Band bottom of a simple cubic array of quantum dots with space group Pa3̄

A particle in the infinite continuum has H = −∇²/(4π²) + V. The cell is spanned by perpendicular vectors of length 1. With centres in fractional coordinates, V = −3 in balls of radius 0.16 centred at (1/8, 1/8, 1/8), (1/8, 3/8, 5/8), (3/8, 5/8, 1/8), (3/8, 7/8, 5/8), (5/8, 1/8, 3/8), (5/8, 3/8, 7/8), (7/8, 5/8, 3/8) and (7/8, 7/8, 7/8); and V = 0 elsewhere. Bound its least energy E₀.

Bounds are rounded outwards (lower ones down, upper ones up), and each term in a sum's upper bound is rounded up. Percentage widths come from the printed numbers.

The balls fill f = 8×(4π/3)×0.16³ ≈ 0.13726 of the cell. So ⟨V⟩ ≈ −0.4118, its variance is σ² ≈ 1.066, and −3 ≤ E₀ ≤ −0.411. Wave vectors are listed in the reciprocal basis, so exp(2πi G·r) is periodic for integers G = (h, j, l), and |G|² = h² + j² + l². The ground state is periodic, and every wave but the constant has kinetic energy t = |G|² ≥ 1. Temple's bound fails, since 1 − 3 doesn't exceed ⟨V⟩. Capping all those t at 1 lowers H to 1 + V minus the projector on the constant. So E is a lower bound if 1 + V − E is positive, with harmonic mean at least 1. At E = −2.189 that mean is 1/(0.13726/0.189 + 0.86274/3.189) ≈ 1.0032.

The Fourier coefficients are V(G) = V f F S, where F = 3(sin x − x cos x)/x³ at x = 2π|G| × radius, and S is the mean of exp(−2πi G·r) over the centres. Let w sum |V(G)|² over a set of equivalent G, so that by Parseval the w total σ². Among the first shells, it vanishes for (1, 0, 0), (1, 1, 0), (2, 0, 0), (2, 0, 1) and (2, 2, 0). Off the constant, H ≥ t − 3, so by the Schur complement any E below −2 with Σ w/(t − 3 − E) ≤ ⟨V⟩ − E is a lower bound. Try E = −2.001, with F and w calculated from unrounded values:

G | count | t | x | F | S | w | w/(t − 0.999) ≤
(1, 1, 1) | 8 | 3 | 1.74 | 0.728 | 0.354 | 0.08983 | 0.0449
(2, 1, 0) | 12 | 5 | 2.25 | 0.578 | −0.707 | 0.33966 | 0.0849
(2, 1, 1) | 24 | 6 | 2.46 | 0.511 | −0.5 | 0.2658 | 0.0532

The remaining 0.3707, or 35% of σ², has t ≥ 9 and adds at most 0.0464. The total, 0.2294, is under ⟨V⟩ − E ≥ 1.5892, so E₀ ≥ −2.001, which beats −2.189.

In real space, cut out a ball of radius 0.216 around each dot, with a free (Neumann) wall, which can only lower the energy. These don't overlap, and H ≥ 0 between them. At E = −1.364 the radial solution sin(qr)/r has q ≈ 8.037, no node, and u′/u ≈ −3.896 at r = 0.16. The outer solution, with decay rate 7.338 and no slope at the wall, has the lower value −3.900 there. Joined, they make a positive u with Hu ≥ Eu, so E₀ ≥ −1.364, which is better than −2.001.

Now keep all waves below t = Λ, and write [g] for a function's matrix in them. Schur's bound subtracts ([V²] − [V]²)/(Λ − 3 − E) from [V]. Capping the kinetic energy at Λ replaces [V] by [1/(Λ + V − E)]⁻¹ − Λ + E, since a positive g is at least [1/g]⁻¹. Either way, E is a lower bound if t plus that matrix has no eigenvalue below E.

waves | Λ | Ritz (upper) | Schur | capped | width/(⟨V⟩ − E₀) | time
1 | 1 | −0.41 | −2.51 | −2.19 | 828% | 6 ms
19 | 3 | −0.41 | −1.26 | −1.12 | 330% | 6 ms
57 | 6 | −0.52 | −0.81 | −0.73 | 98% | 12 ms
147 | 11 | −0.600 | −0.682 | −0.667 | 31% | 44 ms
389 | 21 | −0.623 | −0.644 | −0.643 | 9.3% | 0.3 s
1021 | 40 | −0.6269 | −0.6343 | −0.6339 | 3.3% | 3.2 s

So −0.6339 ≤ E₀ ≤ −0.6269. The table's percentages take ⟨V⟩ − E₀ as 0.2151. From 147 waves on, the width falls about as Λ^−1.7. The Ritz state has kinetic energy 0.29, and 30% of its weight in the balls, which fill 14%.

Second-order perturbation theory has Σw/t ≈ 0.0299 + 0.0679 + 0.0443, plus at most 0.0412. Its energy, in [−0.596, −0.553], is provably too high.

At other strengths:

V scaled by | ⟨V⟩ | capped, one wave | E₀ from 389 waves
−1 | 0.412 | 0.105 | [0.2914, 0.3000]
0.25 | −0.103 | −0.220 | [−0.1141, −0.1131]
1 | −0.412 | −2.189 | [−0.643, −0.623]
4 | −1.647 | −11.148 | [−6.66, −6.32]